Casimir bounds for Mn₁₂ as a Möbius ladder with 6 rungs

All 12 sites are Mn²⁺ (s = 5/2). H = Σ J Sᵢ·Sⱼ over 18 bonds (model values, cm⁻¹):
J = 6 on 1–7, 2–8, 3–9, 4–10, 5–11, 6–12
J = 3 on 1–2, 1–12, 2–3, 3–4, 4–5, 5–6, 6–7, 7–8, 8–9, 9–10, 10–11, 11–12
Bound E₀, the lowest of its 2.2×10⁹ energies, by splitting H into solvable pieces.

Bounds, including those in the coupled state's steps, are rounded outwards (lower ones down, upper ones up). Gaps, the slack and its shares come from the printed numbers.

If H is a sum of pieces, E₀ is at least the sum of their lowest eigenvalues. S(A) sums the spins on the sites A, so S(A)² = Σ s(s+1) + 2Σ Sᵢ·Sⱼ. Two such spins of sizes a and b, coupled to c (written a ⊗ b → c), have S(A)·S(B) = [c(c+1) − a(a+1) − b(b+1)]/2. Images are under the 24 symmetries generated by (2 12)(3 11)(4 10)(5 9)(6 8) and (1 2 3 4 5 6 7 8 9 10 11 12).

Minimizing each bond, E₀ ≥ −12×3×(5/2)×(5/2 + 1) − 6×6×(5/2)×(5/2 + 1) = −630. That would need S₁·S(2,7,12) = −3×8.75 = −26.25, below its minimum −21.25.

A star is a site with some of its neighbours. A linear program shares the couplings among stars:
  1.5 S₁·S(2,7) ≥ −1.5×(5/2)×(5 + 1) = −22.5 [24 images]
Pairs in several pieces get their full J: 2×1.5 = 3 on 1–2; 4×1.5 = 6 on 1–7 (and pairs equivalent by symmetry). So E₀ ≥ −24×22.5 = −540. Bicliques such as S(1,6)·S(7,12) gain nothing.

S(A)², S(B)² and S(A)·S(B) commute, so mixed pieces are solvable too, bonded or not:
  −(1/20) S(1,2)·S(3,4,11,12) + (1/20) S(3,4,11,12)² is least at 5 ⊗ 2 → 7: −(1/20)×10 + (1/20)×6 = −1/5 [12 images]
  −(1/10) S(1,7)·S(2,3,8,9) + (1/10) S(1,7)² + (1/40) S(2,3,8,9)² is least at 0 ⊗ 0 → 0: −(1/10)×0 + (1/10)×0 + (1/40)×0 = 0 [12 images]
  (39/20) S₁·S(2,7,12) + (9/40) S(2,7,12)² is least at 5/2 ⊗ 15/2 → 5: (39/20)×(−85/4) + (9/40)×(255/4) = −867/32 [12 images]
  −(9/10) S(1,7)·S(2,8) + (3/8) S(1,7)² + (3/8) S(2,8)² is least at 5 ⊗ 5 → 10: −(9/10)×25 + (3/8)×30 + (3/8)×30 = 0 [6 images]
  −(1/20) S₁·S₃ ≥ −(1/20)×(5/2)×(5/2) = −5/16 [12 images]
Pairs in several pieces get their full J: 2×39/20 + 2×1/10 + 2×1/20 − 2×1/20 − 2×1/10 − 9/10 = 3 on 1–2; 9/20 − 5×1/20 − 2×1/10 = 0 on 1–3; 1/10 − 2×1/20 = 0 on 1–4; 2×1/10 − 2×1/10 = 0 on 1–5; 2×9/20 + 1/10 + 2×1/20 − 2×1/10 − 9/10 = 0 on 1–6; 2×39/20 + 2×3/4 + 2×1/5 + 4×1/20 = 6 on 1–7 (and pairs equivalent by symmetry). Subtract the squares' s(s+1) terms, (231/10)×(35/4) = 1617/8. So E₀ ≥ −12×1/5 − 12×867/32 − 12×5/16 − 1617/8 = −2667/5.

Any state's mean energy bounds E₀ from above. A collinear state with 2, 4, 6, 7, 9, 11 down frustrates 1–12, 6–7 and gives −6×37.5 − 10×18.75 + 2×18.75 = −375. In a coupled state Sᵢ acts as gᵢS(A) (projection theorem), with g = 1 at first. Joining A to B adds the energy K times the product S(A)·S(B), where K = Σ J gᵢgⱼ over the bonds between them:
  Align S(1,6) to 5: g = 1/2.
  Align S(2,7) to 5: g = 1/2.
  Align S(3,8) to 5: g = 1/2.
  Align S(5,10) to 5: g = 1/2.
  S(3,8) with S₉, 5 ⊗ 5/2 → 5/2: product (8.75 − 30 − 8.75)/2 = −15, K = 6×(1/2) + 3×(1/2) = 4.5, energy −67.5; g scales by (30 − 15)/8.75 = 12/7 and −5/7.
  S₄ with S(5,10), 5/2 ⊗ 5 → 5/2: product (8.75 − 8.75 − 30)/2 = −15, K = 3×(1/2) + 6×(1/2) = 4.5, energy −67.5; g scales by (8.75 − 15)/8.75 = −5/7 and 12/7.
  S(4,5,10) with S₁₂, 5/2 ⊗ 5/2 → 5: product (30 − 8.75 − 8.75)/2 = 6.25, K = 0, energy 0; g scales by 1/2 and 1/2.
  S(2,7) with S(3,8,9), 5 ⊗ 5/2 → 5/2: product (8.75 − 30 − 8.75)/2 = −15, K = 2×3×(1/2)×(6/7) + 6×(1/2)×(6/7) = 36/7, energy −540/7; g scales by (30 − 15)/8.75 = 12/7 and −5/7.
  S(4,5,10,12) with S₁₁, 5 ⊗ 5/2 → 5/2: product (8.75 − 30 − 8.75)/2 = −15, K = 6×(3/7) + 3×(3/7) + 3×(1/2) = 75/14, energy −1125/14; g scales by (30 − 15)/8.75 = 12/7 and −5/7.
  S(1,6) with S(4,5,10,11,12), 5 ⊗ 5/2 → 5/2: product (8.75 − 30 − 8.75)/2 = −15, K = 3×(1/2)×(6/7) + 3×(1/2)×(36/49) + 6×(1/2)×(6/7) = 243/49, energy −3645/49; g scales by (30 − 15)/8.75 = 12/7 and −5/7.
  S(1,4,5,6,10,11,12) with S(2,3,7,8,9), 5/2 ⊗ 5/2 → 0: product (0 − 8.75 − 8.75)/2 = −8.75, K = 2×3×(6/7)×(6/7) + 6×(6/7)×(6/7) + 3×(−30/49)×(150/343) + 3×(−180/343)×(25/49) > 7.2098, energy < −63.085.
So E₀ ≤ −2×67.5 − 540/7 − 1125/14 − 3645/49 − 63.085 < −429.97, with S = 0.

method | certified E₀ | relative gap to −479.68
18 bonds | ≥ −630.00 | 31%
+ 48 stars | ≥ −540.00 | 13%
+ 6 bicliques | ≥ −540.00 | 13%
54 pieces as above | ≥ −533.40 | 11%
best mixed pieces found on pairs, ≤ 6 connected sites, stars or bicliques (<0.1 s) | ≥ −523.57 | 9.1%
SDP, ⟨O†O⟩ ≥ 0 for O linear in the spins (6 moments, <0.1 s) | ≥ −587.80 | 23%
SDP, O quadratic (126 moments, 0.1 s) | ≥ −484.51 | 1.0%
collinear | ≤ −375.00 | 22%
coupled | ≤ −429.97 | 10%
matrix-product state (80 multiplets kept, S = 0, 3 s) | ≤ −479.68 | 0

Uncertified ⟨Sᵢ·Sⱼ⟩, averaged over images, in the matrix-product state (coupled state in brackets): −5.72 (−5.16) on 1–2, −7.60 (−6.79) on 1–7. The last split's slack, −479.68 + 533.4 = 53.72, divides among its pieces by how far their means in that state (from unrounded correlations) exceed their minima:
piece | mean | minimum | share with images
1.95 S₁·S(2,7,12) + 0.225 S(2,7,12)² | −25.3 | −867/32 | 40%
−0.9 S(1,7)·S(2,8) + 0.375 S(1,7)² + 0.375 S(2,8)² | 2.66 | 0 | 30%
−0.05 S(1,2)·S(3,4,11,12) + 0.05 S(3,4,11,12)² | 0.57 | −0.2 | 17%
−0.1 S(1,7)·S(2,3,8,9) + 0.1 S(1,7)² + 0.025 S(2,3,8,9)² | 0.40 | 0 | 9%
−0.05 S₁·S₃ | −0.14 | −0.3125 | 4%